From DG towards DQG, one inequality at a time: HPSi with Si–P at 4.1 Å, (8e, 7o)

The model geometry is Cs, with these bond lengths in Å: Si–P 2.05; P–H 1.50. Angle: H–P–Si 61°. From there Si–P is set to 4.1 Å, the pieces moving rigidly. H is the Coulomb Hamiltonian of 8 electrons in the 7 natural orbitals of a ¹A′ CASSCF/cc-pVDZ solution, with 11 inner orbitals (9 a′, 2 a″) kept full. This finite model is defined by its integrals in double precision, and its lower bounds say nothing about the continuum.

Orbitals (Cs labels; main atomic weights):
1 (a′): on P; P 3s 82%, P 3p 13%
2 (a′): Si 3s
3 (a′): σ(Si–P); P 3p 52%, Si 3p 48%
4 (a″): π(Si–P); P 3p 51%, Si 3p 49%
5 (a″): π*(Si–P); Si 3p 50%, P 3p 50%
6 (a′): σ*(Si–P); Si 3p 52%, P 3p 48%
7 (a′): Si 3p

The determinant Φ with occupations |2222000⟩ lies at −629.9010 hartree. E is H's lowest singlet eigenvalue, in millihartree (mEh) from there, and −E will be called the correlation energy. Starting from the DG lower bound, how much does each short violated inequality of type Q buy?

Energy bounds are rounded outwards (lower ones down, upper ones up). The gaps and percentages that follow come from the printed numbers.

⟨H⟩ is linear in the one- and two-electron density matrices (the moments), so its minimum under conditions that every state obeys is a lower bound, here certified in interval arithmetic. The minimizing moments are called the optimum. With annihilators a, occupations n = a†a and their total N, ⟨B†B⟩ ≥ 0 for any linear combination B of monomials aa (D), a†a† (Q) or a†a (G). The moments are spin-invariant, and obey the sum rules ⟨X(N − 8)⟩ = ⟨XS_z⟩ = 0 for X = 1 or a†a.

Full CI (260 ¹A′ functions) gives a state Ψ with the leading weights |2222000⟩ 0.291, |2220200⟩ 0.235, |2211110⟩ 0.204, |2202020⟩ 0.131, |2200220⟩ 0.115, |2022002⟩ 0.0047 and occupations 2.000, 1.960, 1.285, 1.073, 0.927, 0.715, 0.041. With such a weight, Φ may lie well above the Hartree–Fock determinant, which would make relative gaps look smaller. Ψ proves E ≤ −239.37 and is numerically exact, so a lower bound's gap to that is its own slack. DG gives E ≥ −285.5, a gap of 19% of the correlation energy, and DQG gives E ≥ −245.90 (2.7%, in 0.3 s). Each step below finds a few monomials that expose a violation in the last optimum, imposes the condition on all their combinations (a small block of its matrix), and minimizes again. Progress is given as a share of the way from DG to DQG. Moments are uncertified, and those of the DG optimum include the occupations 1.955, 1.909, 1.339, 1.115, 0.907, 0.700, 0.075.

Step 1. The optimum violates Q on orbitals 2 [Si 3s], 4 [π(Si–P)] and 5 [π*(Si–P)]. Take B₁ = a†₂↑a†₂↓ and B₂ = a†₄↑a†₅↓.
rounded mean of | Ψ | DG
B₁†B₁ = (1−n₂↑)(1−n₂↓) = 1 − n₂↑ − n₂↓ + n₂↑n₂↓ | 0.016 | 0.045
B₂†B₂ = (1−n₄↑)(1−n₅↓) = 1 − n₄↑ − n₅↓ + n₄↑n₅↓ | 0.036 | 0.020
B₁†B₂ = a₂↓a₂↑a†₄↑a†₅↓ = a†₄↑a†₅↓a₂↓a₂↑ | 0.000 | −0.081
In the last column the cross term's size exceeds the Cauchy–Schwarz limit √(0.045×0.020) = 0.030. For B = B₁ + B₂, ⟨B†B⟩ = 0.045 + 0.020 − 2×0.081 = −0.097, against 0.052 in Ψ. Then E ≥ −285.5, with no visible gain.

Step 2. The optimum violates Q on orbitals 2 [Si 3s], 4 [π(Si–P)] and 5 [π*(Si–P)]. Take B₁ = a†₅↑a†₅↓, B₂ = a†₄↑a†₄↓ and B₃ = a†₂↑a†₂↓.
rounded mean of | Ψ | after step 1
B₁†B₁ = (1−n₅↑)(1−n₅↓) = 1 − n₅↑ − n₅↓ + n₅↑n₅↓ | 0.430 | 0.507
B₂†B₂ = (1−n₄↑)(1−n₄↓) = 1 − n₄↑ − n₄↓ + n₄↑n₄↓ | 0.357 | 0.412
B₃†B₃ = (1−n₂↑)(1−n₂↓) = 1 − n₂↑ − n₂↓ + n₂↑n₂↓ | 0.016 | 0.045
B₁†B₂ = a₅↓a₅↑a†₄↑a†₄↓ = a†₄↑a†₄↓a₅↓a₅↑ | −0.392 | −0.438
B₁†B₃ = a₅↓a₅↑a†₂↑a†₂↓ = a†₂↑a†₂↓a₅↓a₅↑ | −0.002 | −0.105
B₂†B₃ = a₄↓a₄↑a†₂↑a†₂↓ = a†₂↑a†₂↓a₄↓a₄↑ | 0.002 | −0.075
For B = B₁ + B₂ + B₃, the last column gives ⟨B†B⟩ = 0.507 + 0.412 + 0.045 − 2×0.438 − 2×0.105 − 2×0.075 = −0.272, against 0.019 in Ψ. Then E ≥ −283.3, up by 2.2, and 5.6% of the way.

Step 3. The optimum violates Q on orbitals 1 [on P], 4 [π(Si–P)] and 5 [π*(Si–P)]. Take B₁ = a†₅↑a†₅↓, B₂ = a†₄↑a†₄↓ and B₃ = a†₁↑a†₁↓.
rounded mean of | Ψ | after step 2
B₁†B₁ = (1−n₅↑)(1−n₅↓) = 1 − n₅↑ − n₅↓ + n₅↑n₅↓ | 0.430 | 0.452
B₂†B₂ = (1−n₄↑)(1−n₄↓) = 1 − n₄↑ − n₄↓ + n₄↑n₄↓ | 0.357 | 0.338
B₃†B₃ = (1−n₁↑)(1−n₁↓) = 1 − n₁↑ − n₁↓ + n₁↑n₁↓ | 0.000 | 0.023
B₁†B₂ = a₅↓a₅↑a†₄↑a†₄↓ = a†₄↑a†₄↓a₅↓a₅↑ | −0.392 | −0.351
B₁†B₃ = a₅↓a₅↑a†₁↑a†₁↓ = a†₁↑a†₁↓a₅↓a₅↑ | −0.002 | −0.086
B₂†B₃ = a₄↓a₄↑a†₁↑a†₁↓ = a†₁↑a†₁↓a₄↓a₄↑ | 0.002 | −0.051
For B = B₁ + B₂ + B₃, the last column gives ⟨B†B⟩ = 0.452 + 0.338 + 0.023 − 2×0.351 − 2×0.086 − 2×0.051 = −0.163, against 0.003 in Ψ. Then E ≥ −282.9, up by 0.4, and 6.6% of the way.

Step 4. The optimum violates Q on orbitals 1 [on P], 4 [π(Si–P)] and 5 [π*(Si–P)]. Take B₁ = a†₄↑a†₅↓ and B₂ = a†₁↑a†₁↓.
rounded mean of | Ψ | after step 3
B₁†B₁ = (1−n₄↑)(1−n₅↓) = 1 − n₄↑ − n₅↓ + n₄↑n₅↓ | 0.036 | 0.061
B₂†B₂ = (1−n₁↑)(1−n₁↓) = 1 − n₁↑ − n₁↓ + n₁↑n₁↓ | 0.000 | 0.024
B₁†B₂ = a₅↓a₄↑a†₁↑a†₁↓ = a†₁↑a†₁↓a₅↓a₄↑ | 0.000 | 0.096
In the last column the cross term's size exceeds the Cauchy–Schwarz limit √(0.061×0.024) = 0.038. For B = B₁ − B₂, ⟨B†B⟩ = 0.061 + 0.024 − 2×0.096 = −0.107, against 0.036 in Ψ. Then E ≥ −278.7, up by 4.2, and 17% of the way.

Step 5. The optimum violates Q on orbitals 3 [σ(Si–P)] and 6 [σ*(Si–P)]. Take B₁ = a†₆↑a†₆↓ and B₂ = a†₃↑a†₃↓.
rounded mean of | Ψ | after step 4
B₁†B₁ = (1−n₆↑)(1−n₆↓) = 1 − n₆↑ − n₆↓ + n₆↑n₆↓ | 0.536 | 0.491
B₂†B₂ = (1−n₃↑)(1−n₃↓) = 1 − n₃↑ − n₃↓ + n₃↑n₃↓ | 0.251 | 0.156
B₁†B₂ = a₆↓a₆↑a†₃↑a†₃↓ = a†₃↑a†₃↓a₆↓a₆↑ | −0.367 | −0.322
For B = B₁ + 2B₂, the last column gives ⟨B†B⟩ = 0.491 + 4×0.156 − 4×0.322 = −0.173, against 0.072 in Ψ. Then E ≥ −278.6, up by 0.1, and 17% of the way.

Step 6. The optimum violates Q on orbitals 1 [on P], 3 [σ(Si–P)] and 6 [σ*(Si–P)]. Take B₁ = a†₆↑a†₆↓, B₂ = a†₃↑a†₃↓ and B₃ = a†₁↑a†₁↓.
rounded mean of | Ψ | after step 5
B₁†B₁ = (1−n₆↑)(1−n₆↓) = 1 − n₆↑ − n₆↓ + n₆↑n₆↓ | 0.536 | 0.491
B₂†B₂ = (1−n₃↑)(1−n₃↓) = 1 − n₃↑ − n₃↓ + n₃↑n₃↓ | 0.251 | 0.197
B₃†B₃ = (1−n₁↑)(1−n₁↓) = 1 − n₁↑ − n₁↓ + n₁↑n₁↓ | 0.000 | 0.020
B₁†B₂ = a₆↓a₆↑a†₃↑a†₃↓ = a†₃↑a†₃↓a₆↓a₆↑ | −0.367 | −0.311
B₁†B₃ = a₆↓a₆↑a†₁↑a†₁↓ = a†₁↑a†₁↓a₆↓a₆↑ | −0.008 | −0.103
B₂†B₃ = a₃↓a₃↑a†₁↑a†₁↓ = a†₁↑a†₁↓a₃↓a₃↑ | 0.005 | −0.022
For B = B₁ + B₂ + B₃, the last column gives ⟨B†B⟩ = 0.491 + 0.197 + 0.020 − 2×0.311 − 2×0.103 − 2×0.022 = −0.164, against 0.047 in Ψ. Then E ≥ −277.7, up by 0.9, and 20% of the way.

Step 7. The optimum violates Q on orbitals 1 [on P], 3 [σ(Si–P)] and 6 [σ*(Si–P)]. Take B₁ = a†₃↑a†₆↓ and B₂ = a†₁↑a†₁↓.
rounded mean of | Ψ | after step 6
B₁†B₁ = (1−n₃↑)(1−n₆↓) = 1 − n₃↑ − n₆↓ + n₃↑n₆↓ | 0.036 | 0.043
B₂†B₂ = (1−n₁↑)(1−n₁↓) = 1 − n₁↑ − n₁↓ + n₁↑n₁↓ | 0.000 | 0.020
B₁†B₂ = a₆↓a₃↑a†₁↑a†₁↓ = a†₁↑a†₁↓a₆↓a₃↑ | 0.000 | 0.096
In the last column the cross term's size exceeds the Cauchy–Schwarz limit √(0.043×0.020) = 0.029. For B = B₁ − B₂, ⟨B†B⟩ = 0.043 + 0.020 − 2×0.096 = −0.129, against 0.036 in Ψ. Then E ≥ −272.3, up by 5.4, and 33% of the way.

Step 8. The optimum violates Q on orbitals 2 [Si 3s], 4 [π(Si–P)] and 5 [π*(Si–P)]. Take B₁ = a†₄↑a†₅↓, B₂ = a†₄↓a†₅↑ and B₃ = a†₂↑a†₂↓.
rounded mean of | Ψ | after step 7
B₁†B₁ = (1−n₄↑)(1−n₅↓) = 1 − n₄↑ − n₅↓ + n₄↑n₅↓ | 0.036 | 0.072
B₂†B₂ = (1−n₄↓)(1−n₅↑) = 1 − n₄↓ − n₅↑ + n₄↓n₅↑ | 0.036 | 0.072
B₃†B₃ = (1−n₂↑)(1−n₂↓) = 1 − n₂↑ − n₂↓ + n₂↑n₂↓ | 0.016 | 0.047
B₁†B₂ = a₅↓a₄↑a†₄↓a†₅↑ = a†₄↓a†₅↑a₅↓a₄↑ | 0.035 | 0.071
B₁†B₃ = a₅↓a₄↑a†₂↑a†₂↓ = a†₂↑a†₂↓a₅↓a₄↑ | 0.000 | −0.058
B₂†B₃ = a₅↑a₄↓a†₂↑a†₂↓ = a†₂↑a†₂↓a₅↑a₄↓ | 0.000 | 0.058
For B = B₁ − B₂ + B₃, the last column gives ⟨B†B⟩ = 0.072 + 0.072 + 0.047 − 2×0.071 − 2×0.058 − 2×0.058 = −0.183, against 0.018 in Ψ. Then E ≥ −269.9, up by 2.4, and 39% of the way.

Step 9. The optimum violates Q on orbitals 2 [Si 3s], 3 [σ(Si–P)] and 6 [σ*(Si–P)]. Take B₁ = a†₆↑a†₆↓, B₂ = a†₃↑a†₃↓ and B₃ = a†₂↑a†₂↓.
rounded mean of | Ψ | after step 8
B₁†B₁ = (1−n₆↑)(1−n₆↓) = 1 − n₆↑ − n₆↓ + n₆↑n₆↓ | 0.536 | 0.471
B₂†B₂ = (1−n₃↑)(1−n₃↓) = 1 − n₃↑ − n₃↓ + n₃↑n₃↓ | 0.251 | 0.210
B₃†B₃ = (1−n₂↑)(1−n₂↓) = 1 − n₂↑ − n₂↓ + n₂↑n₂↓ | 0.016 | 0.045
B₁†B₂ = a₆↓a₆↑a†₃↑a†₃↓ = a†₃↑a†₃↓a₆↓a₆↑ | −0.367 | −0.270
B₁†B₃ = a₆↓a₆↑a†₂↑a†₂↓ = a†₂↑a†₂↓a₆↓a₆↑ | −0.010 | −0.111
B₂†B₃ = a₃↓a₃↑a†₂↑a†₂↓ = a†₂↑a†₂↓a₃↓a₃↑ | 0.007 | −0.033
For B = B₁ + B₂ + B₃, the last column gives ⟨B†B⟩ = 0.471 + 0.210 + 0.045 − 2×0.270 − 2×0.111 − 2×0.033 = −0.102, against 0.063 in Ψ. Then E ≥ −269.8, up by 0.1, and 40% of the way.

Step 10. The optimum violates Q on orbitals 2 [Si 3s], 3 [σ(Si–P)] and 6 [σ*(Si–P)]. Take B₁ = a†₃↑a†₆↓ and B₂ = a†₂↑a†₂↓.
rounded mean of | Ψ | after step 9
B₁†B₁ = (1−n₃↑)(1−n₆↓) = 1 − n₃↑ − n₆↓ + n₃↑n₆↓ | 0.036 | 0.067
B₂†B₂ = (1−n₂↑)(1−n₂↓) = 1 − n₂↑ − n₂↓ + n₂↑n₂↓ | 0.016 | 0.045
B₁†B₂ = a₆↓a₃↑a†₂↑a†₂↓ = a†₂↑a†₂↓a₆↓a₃↑ | 0.000 | −0.085
In the last column the cross term's size exceeds the Cauchy–Schwarz limit √(0.067×0.045) = 0.055. For B = B₁ + B₂, ⟨B†B⟩ = 0.067 + 0.045 − 2×0.085 = −0.058, against 0.052 in Ψ. Then E ≥ −269.2, up by 0.6, and 41% of the way.

Some later steps, taken in the same way:
step | type | the block's lowest eigenvalue | E ≥ | of the way | gap over −E
15 | Q | −0.022 | −261.7 | 60% | 9.3%
20 | Q | −0.0054 | −259.4 | 66% | 8.4%
30 | Q | −0.0011 | −259.2 | 66% | 8.3%
40 | Q | −0.00062 | −259.0 | 67% | 8.2%

At step 10, withdrawing the block of step 1, 2, 3, 4, 5, 6, 7, 8, 9 or 10 would cost under 0.1, 3.2, 6.5, 6.1, under 0.1, 5.6, 5.2, 2.8, 0.7 or 0.6 mEh. After step 40, the whole matrix still has an eigenvalue of −0.081 in Q.